Bounds from concavity in the Hubbard model on the ladder with decorated rungs at n = 1

Spin-½ electrons move on an infinite one-dimensional lattice with sites A, B and C in each cell. Each cell's bonds, with the far end's cell offset in brackets, are of two types:
  α (legs): A–A(1), C–C(1)
  β (rungs): A–B, B–C
Coordination numbers are 3 for A and C, and 2 for B.

  H = −Σ_bonds t T_ij + Σ_sites (U/2) q_i²,

with T_ij = Σ_σ (c†_iσ c_jσ + h.c.) and q_i = n_i − 1. Here t = 1 and U = 2. There is n = 1 electron per site, and e is the ground-state energy per site. What do energy bounds at other values of U prove about w = ⟨∂H/∂U⟩ per site, in any ground state at U = 2?

Bounds on e and w are rounded outwards (lower ones down, upper ones up). Gaps come from the printed numbers.

Here w = (1/3)⟨q_i² on A and C⟩ + (1/6)⟨q_i² on B⟩, averaged over equivalent terms. The ground state at U = 2 is a trial state at any other U, so e(U) ≤ e(2) + (U − 2)w. A lower bound at a larger U therefore limits w from below, and one at a smaller U from above.

Lower bounds come from Anderson's argument. In a symmetry-averaged state equivalent terms have equal means, so one cell of H has the same mean as any cluster operator h with the same total coefficient for each type of term. That mean is at least the lowest level of h over all particle numbers. The equivalent sites are A ~ C. The coefficients are optimized on the sites A0 A1 B1 A2, and then on A0 B0 C0 A1 B1 C1 A2 C2, there with T_ij and S_i·S_j allowed on further pairs (S_i the spin at i), in 8 s a point. Sites are named by position, so B1 is site B of cell 1. Upper bounds are from matrix-product states of bond dimension up to 56. The gap between the two is given relative to the energy that the upper bound gains over uncorrelated sites, filled at random so as to minimize just the on-site terms. These have energy 0.

At U = 2, with sites numbered from 1 as listed, the coefficients on four sites round to
  h = −2(T_12 + T_24)/2 − 2 T_23 + 2 q_2² + q_3².
With 0, 1, 2, … electrons the lowest levels are about 3.00, −0.90, −3.54, −3.640, −3.640, −3.640, −3.54, −0.90, 3.00. The proved minimum gives e ≥ −3.6403/3 ≥ −1.214.

At U = 4, the coefficients on four sites round to
  h = −2(T_12 + T_24)/2 − 2 T_23 + 4 q_2² + 2 q_3².
The levels are about 6.00, 0.50, −2.57, −2.725, −2.725, −2.725, −2.57, 0.50, 6.00. The proved minimum gives e ≥ −2.7251/3 ≥ −0.909.

The table's other lower bounds, including all those on 8 sites, come from separate certificates that are not shown. Unless stated otherwise, what follows uses the better lower bound in each row.
U | lower bound, 4 sites | lower bound, 8 sites | upper bound | gap
0 | −1.633 | −1.526 | – | –
0.5 | −1.517 | −1.406 | – | –
1 | −1.408 | −1.293 | −1.230 | 5.1%
1.5 | −1.307 | −1.189 | – | –
2 | −1.214 | −1.092 | −1.025 | 6.5%
3 | −1.048 | −0.922 | – | –
4 | −0.909 | −0.781 | −0.710 | 10%
6 | −0.698 | −0.577 | – | –
8 | −0.554 | −0.447 | – | –

The chords from U = 2 are:
  to 0: w ≤ (−1.025 + 1.526)/2 ≤ 0.251
  to 0.5: w ≤ (−1.025 + 1.406)/1.5 ≤ 0.254
  to 1: w ≤ (−1.025 + 1.293) ≤ 0.268
  to 1.5: w ≤ (−1.025 + 1.189)/0.5 ≤ 0.328
  to 3: w ≥ (−0.922 + 1.025) ≥ 0.103
  to 4: w ≥ (−0.781 + 1.025)/2 ≥ 0.122
  to 6: w ≥ (−0.577 + 1.025)/4 ≥ 0.112
  to 8: w ≥ (−0.447 + 1.025)/6 ≥ 0.096
So 0.122 ≤ w ≤ 0.251, from U = 4 and 0. The trial state has 0.190 (uncertified). With four sites the range is 0.081 to 0.304. The short chord to 3 is not the best, and over so small a step the gap 0.067 amounts to 0.067 in w.

At U = 1 the best chords go to 3 and 0: w ≥ (−0.922 + 1.230)/2 ≥ 0.154 and w ≤ (−1.230 + 1.526) ≤ 0.296, against 0.220 in the trial state.
At U = 4 the best chords go to 6 and 2: w ≥ (−0.577 + 0.710)/2 ≥ 0.066 and w ≤ (−0.710 + 1.092)/2 ≤ 0.191, against 0.124 in the trial state.
These two ranges overlap, so they do not prove that w changes at all. Concavity also fills in the table: e(2.5) is at least the average of −1.092 and −0.922, so at least −1.007, and at most −1.025 + 0.5 × (0.251) ≤ −0.899.